19 electrons in a two-dimensional parabolic dot

N = 19 electrons have H = Σ½(pᵢ² + rᵢ²) + ΣV(rᵢⱼ) on ℝ², in oscillator units, with V = 1/r for each of 171 pair distances r. The ratio of the oscillator length to the effective Bohr radius is thus 1. E is the ground-state energy.

Bounds are rounded outwards (lower ones down, upper ones up), and the constants in the Onsager bound in the safe direction. Gaps come from the printed numbers.

Filling shells gives 2 × 1 + 4 × 2 + 6 × 3 + 7 × 4 = 56 for V = 0, of which 55 is internal. Keeping fractions x of the internal kinetic energy and y of the trap leaves 55√(xy).

Tangent: convexity in r² gives 1/r ≥ 3/(2 × 3.15) − r²/(2 × 3.15³). Over 171 pairs that uses 19 × 1/3.15³ = 0.60789 of the trap, so E ≥ 1 + 55√0.39211 + 256.5/3.15, at least 116.86.

Pairs: give them 0.15 of the kinetic energy and 0.69 of the trap, as 0.3p²/19 + 0.69r²/38 + 1/r each. Its levels are certified to be at least 0.5259 if even and 0.5277 if odd, and the Young diagram [2⁹,1] allows the most even pairs, (171 − 72)/2 = 49.5. So E ≥ 1 + 55√(0.85 × 0.31) + 49.5 × 0.5259 + 121.5 × 0.5277 ≥ 119.38. Giving them everything, as Hall and Post do, yields 114.46.

Onsager: centre a countercharge 19 on the centre of mass, ρ = 0, with surface density ∝ √(4.1² − ρ²). In the plane its potential is at least 14.25π(1 − ρ²/33.62)/4.1, and its self-energy is 108.3π/4.1. Spreading each electron on a sphere of radius 4.1/√57 costs at most √57/4.1. As field energy is positive, ΣV + 0.64956 × ½Σρᵢ² ≥ 1 × (124.476 − 34.988) up to rounding, so E ≥ 1 + 55√0.35044 + 89.488, at least 123.04.

From above, average the C(8, 7) determinants of least quanta at internal frequency Ω. By relative quanta q, with 1/r in units of √(πΩ/2):
q | pairs | ⟨1/r⟩ | product
0 | 1207/64 | 1 | 18.859
1 | 1023/16 | 1/2 | 31.969
2 | 1251/64 | 1/2 | 9.773
3 | 87/2 | 3/8 | 16.313
4 | 605/64 | 3/8 | 3.545
5 | 225/16 | 5/16 | 4.395
6 | 105/64 | 5/16 | 0.513
The sum is 85.367, so the energy is 1 + 27.5(Ω + 1/Ω) + 106.992√Ω, and Ω = 0.52 gives E ≤ 145.34.

Relative to the shift 145.34 − 56, the gaps are 32% for the tangent, 29% for pairs and 25% for Onsager, so 123.04 ≤ E ≤ 145.34.

For other N:
N | free | tangent point | tangent bound | radius | Onsager | Ω | upper
9 | 19 | 2.55 | 34.34 | 3.45 | 33.15 | 0.59 | 41.63
18 | 52 | 3.1 | 107.11 | 4.05 | 112.10 | 0.53 | 132.94
20 | 60 | 3.2 | 126.89 | 4.15 | 134.36 | 0.51 | 158.14
38 | 158 | 3.85 | 365.64 | 4.95 | 411.76 | 0.47 | 464.65